The one-dimensional exponential model of H₄

Four electrons on a continuous line repel by w(r) = exp(−r/3), in atomic units. Fixed nuclei of charges 1, 1, 1 and 1 at x = −3.75, −0.75, 0.75 and 3.75 attract each with v(x) = −exp(−|x + 3.75|/3) − exp(−|x + 0.75|/3) − exp(−|x − 0.75|/3) − exp(−|x − 3.75|/3). E is the lowest singlet. Nuclear repulsion is not included.

Bounds, including those on v and orbital energies, are rounded outwards (lower ones down, upper ones up). Gaps come from the printed numbers.

Cutting the line at ±14 with Neumann conditions can only lower E, and v ≥ −0.055 outside. With one, two, three or four electrons out there, their repulsion dropped and the rest bounded as below, the energy is at least −4.132 − 0.055 = −4.187, −3.294 − 2 × 0.055 = −3.404, −1.955 − 3 × 0.055 = −2.120 or −4 × 0.055 = −0.220. So a lower bound for |x| < 14 holds on the whole line, up to −4.187.

At the nuclei, v(0.75) = −exp(−1.5) − exp(−0.5) − 1 − exp(−1) = −2.198 and v(3.75) = −exp(−2.5) − exp(−1.5) − exp(−1) − 1 = −1.673. Inside the cuts, orbitals 1 to 6 have energies of at least −1.955, −1.591, −1.364, −1.126, −0.825, −0.598. Dropping w gives E ≥ −2 × 1.955 − 2 × 1.591 = −7.092.

A preliminary trial state gives E ≤ −4.6. Bazley's inequality w ≥ P[P(w + c)⁻¹P]⁻¹P − c holds for any projection P and shift c > 0. If P keeps the orbital products with energy under the cutoff −4.6 + 6c, all others stay at or above −4.6, and a finite matrix gives the bound. Projected singly, the pairs in the orbitals (1,1,2,2), even or odd under exchange, would trade means for harmonic means:
pair | number | ⟨w⟩ | 1/⟨1/(w + 0.02)⟩ − 0.02
(1,1) even | 1 | 0.682 | 0.612
(1,2) odd | 3 | 0.519 − 0.099 ≈ 0.420 | 0.357
(1,2) even | 1 | 0.519 + 0.099 ≈ 0.618 | 0.525
(2,2) even | 1 | 0.489 | 0.331
First order is about −7.092 + 0.682 + 3 × 0.420 + 0.618 + 0.489 ≈ −4.043. The cutoff −4.48 keeps 192 singlets and gives −4.615. The best trial state's main configurations in the first eight orbitals have these uncertified weights.
orbitals | energy | in that matrix's lowest state | in the best trial state
(1,1,2,4) | −2 × 1.955 − 1.591 − 1.126 = −6.627 | 0.2907 | 0.2894
(1,1,2,2) | −2 × 1.955 − 2 × 1.591 = −7.092 | 0.2591 | 0.2579
(1,1,3,3) | −2 × 1.955 − 2 × 1.364 = −6.638 | 0.1478 | 0.1458
(1,2,2,3) | −1.955 − 2 × 1.591 − 1.364 = −6.501 | 0.0732 | 0.0752
(1,1,3,5) | −2 × 1.955 − 1.364 − 0.825 = −6.099 | 0.0634 | 0.0627
(1,1,4,4) | −2 × 1.955 − 2 × 1.126 = −6.162 | 0.0624 | 0.0619
(1,1,2,6) | −2 × 1.955 − 1.591 − 0.598 = −6.099 | 0.0358 | 0.0356
all others | – | 0.0676 | 0.0715

Rayleigh–Ritz with walls at ±14 gives upper bounds, and gaps are relative to w's effect, 2.48.
c | cutoff | Neumann states | lower | upper | gap | time
0.02 | −4.48 | 192 | −4.6150 | −4.6089 | 0.25% | 0.31 s
0.15 | −3.7 | 528 | −4.6127 | −4.6104 | 0.093% | 0.69 s
0.3 | −2.8 | 1369 | −4.6120 | −4.6107 | 0.052% | 2.8 s
So −4.6120 ≤ E ≤ −4.6107. Removing electrons in turn (the least spin is lowest, by Lieb–Mattis) leaves H₄⁺ in [−4.13118, −4.13062], costing 0.47952 to 0.48138, then H₄²⁺ in [−3.29348, −3.29346], costing 0.83714 to 0.83772, then H₄³⁺ in [−1.95500, −1.95499], costing 1.33846 to 1.33849.

Moving the four nuclei gives:
spacings | nuclear repulsion | that plus E
2, 0.5, 2 | w(0.5) + 2w(2) + 2w(2.5) + w(4.5) = 2.9656 | [−2.6014, −2.5984]
2.5, 1, 2.5 | w(1) + 2w(2.5) + 2w(3.5) + w(6) = 2.3439 | [−2.7111, −2.7087]
3, 1.5, 3 | w(1.5) + 2w(3) + 2w(4.5) + w(7.5) = 1.87063 | [−2.7414, −2.7400]
3.5, 2, 3.5 | w(2) + 2w(3.5) + 2w(5.5) + w(9) = 1.5058 | [−2.7404, −2.7386]
4.5, 3, 4.5 | w(3) + 2w(4.5) + 2w(7.5) + w(12) = 0.9966 | [−2.7058, −2.7047]
So along this path the total has a local minimum between (2.5, 1, 2.5) and (4.5, 3, 4.5).